Building a superpotential for a spiked oscillator, one function at a time

In the continuum in three dimensions, H = −∇² + V(r) (ħ = 1, mass ½), with V(r) = r² + 100/√r. Bound the lowest level E with ℓ = 0 and with ℓ = 1 by factorizing H. Errors are relative to the kinetic energy.

Bounds are rounded outwards (lower ones down, upper ones up). Errors come from the printed numbers, unless stated otherwise.

For ℓ = 0 and any φ(r), let A = d/dr − 1/r + φ. On reduced radial functions H = A†A + L, where L = V + φ′ + 2φ/r − φ², so E ≥ inf L (Barta), as A†A ≥ 0. If the solution of Au = 0 has a finite norm and energy, it gives the upper bound ⟨L⟩. Maximizing inf L is a convex problem. Of 34 candidate terms, each step adds the one that does best and can be rounded and proved in interval arithmetic, with near ties going to the shorter formula. A few of the others, picked by rank, are compared with it, using unrounded and uncertified optima. The tables give each step's bounds, L at a few radii, and the time to round and prove the lower bound. Errors are measured from the middle of the node count's interval.

1. Alone, r e^(−0.25r²) leaves an error of 170%. Using r instead would make it about the same, and using r/√(100 + r²) instead would make it about the same. With φ = −3r e^(−0.25r²), L = 100/√r + r² − 9e^(−0.25r²) + 1.5r²e^(−0.25r²) − 9r²e^(−0.5r²) ≥ 65.89, tightest at r ≈ 3.6.
2. Adding r removes 59% of the error. That gain would be 97% as large with r/√(100 + r²), 86% with a constant and 40% with 1/r. With φ = −4.2r e^(−0.25r²) + 0.22r, L = 100/√r + 0.66 + 0.9516r² − 12.6e^(−0.25r²) + 3.948r²e^(−0.25r²) − 17.64r²e^(−0.5r²) ≥ 66.696, tightest at r ≈ 3.9. Here u = r exp(−0.11r² − 8.4e^(−0.25r²)).
3. Adding r/(1 + r²) removes 97% of the error. That gain would be 99% as large with r e^(−0.5r), 2.3% with a constant and under 1% with 1/r. With φ = 0.7r e^(−0.25r²) + 0.9054r − 12.34r/(1 + r²), L = 100/√r + 2.7162 + 0.18025084r² − 37.02/(1 + r²) + 22.345272r²/(1 + r²) − 127.5956r²/(1 + r²)² + 2.1e^(−0.25r²) − 1.61756r²e^(−0.25r²) + 17.276r²e^(−0.25r²)/(1 + r²) − 0.49r²e^(−0.5r²) ≥ 67.242, tightest at r ≈ 3.5 and 4.8.
4. Adding r/(25 + r²) removes 97% of the error. That gain would be 98% as large with e^(−0.5r). With φ = 0.1r e^(−0.25r²) + 0.977r − 10.31r/(1 + r²) − 7.4217r/(25 + r²), φ′ = 0.05(2 − r²)e^(−0.25r²) + 0.977 + 10.31(1 + r)(r − 1)/(1 + r²)² + 7.4217(5 + r)(r − 5)/(25 + r²)² and L ≥ 67.25614, tightest at r ≈ 3.6 and 4.9.

A validated node count gives 67.25660671 < E < 67.25660672, with a kinetic energy near 0.803.
step | lower | error | upper | error | L(2) | L(3.1) | L(3.7) | L(4.3) | L(5) | time
1 | 65.89 | 170% | u ∉ L² | – | 68.73 | 66.19 | 65.92 | 66.88 | 69.78 | 10 ms
2 | 66.696 | 70% | 67.567 | 39% | 66.802 | 67.506 | 66.770 | 67.041 | 69.336 | 20 ms
3 | 67.242 | 1.8% | 67.25676 | 0.019% | 67.416 | 67.263 | 67.245 | 67.249 | 67.245 | 60 ms
4 | 67.25614 | 0.058% | 67.2566096 | 0.00036% | 67.2915 | 67.25689 | 67.25619 | 67.25654 | 67.25625 | 0.1 s

Refitting without one term multiplies the final unrounded error by 5.6 (r e^(−0.25r²)), 1200 (r), 380 (r/(1 + r²)) and 29 (r/(25 + r²)). At step 4 the dual optimum (uncertified), the lowest-energy distribution that these terms can't rule out, puts probabilities 0.08, 0.78 and 0.14 at r ≈ 2.44, 3.61 and 4.81. Its ⟨r⟩ ≈ 3.68 and ⟨V⟩ ≈ 66.4 compare with the true 3.69 and 66.5.

For ℓ = 1, L = V + φ′ + 4φ/r − φ².

1. Alone, r leaves an error of 134%. Using r/√(100 + r²) instead would make it about the same, and using r/(100 + r²) instead would make it about the same. With φ = 0.2r, L = 100/√r + 1 + 0.96r² ≥ 66.12, tightest at r ≈ 3.7. Here u = r² exp(−0.1r²).
2. Adding r/(4 + r²) removes 96% of the error. That gain would be 97% as large with r e^(−0.5r). With φ = 0.956r − 14.1r/(4 + r²), L = 100/√r + 4.78 + 0.086064r² − 70.5/(4 + r²) + 26.9592r²/(4 + r²) − 170.61r²/(4 + r²)² ≥ 67.356, tightest at r ≈ 3.5. Here u = r² (4 + r²)^(7.05) exp(−0.478r²).
3. Adding r/(1 + r²) removes 87% of the error. That gain would be 87% as large with r e^(−r). With φ = 0.91r − 7r/(4 + r²) − 5.316r/(1 + r²), L = 100/√r + 4.55 + 0.1719r² − 26.58/(1 + r²) + 9.67512r²/(1 + r²) − 35/(4 + r²) + 12.74r²/(4 + r²) − 17.627856r²/(1 + r²)² − 74.424r²/((1 + r²)(4 + r²)) − 35r²/(4 + r²)² ≥ 67.4064, tightest at r ≈ 3.0 and 4.1.

A validated node count gives 67.413863 < E < 67.413864, with a kinetic energy near 0.962.
step | lower | error | upper | error | L(2) | L(3.1) | L(3.7) | L(4.3) | L(5) | time
1 | 66.12 | 134% | 70.00 | 269% | 75.55 | 67.02 | 66.13 | 66.97 | 69.72 | 5 ms
2 | 67.356 | 6.0% | 67.4206 | 0.70% | 69.839 | 67.408 | 67.360 | 67.388 | 67.391 | 30 ms
3 | 67.4064 | 0.78% | 67.41401 | 0.015% | 67.9170 | 67.4066 | 67.4085 | 67.4086 | 67.4654 | 80 ms

At step 3 the dual optimum (uncertified), the lowest-energy distribution that these terms can't rule out, puts probabilities 0.39 and 0.61 at r ≈ 3.02 and 4.15. Its ⟨r⟩ ≈ 3.71 and ⟨V⟩ ≈ 66.4 compare with the true 3.71 and 66.5.

These factorizations alone put the excitation energy between 0.1497 and 0.1579.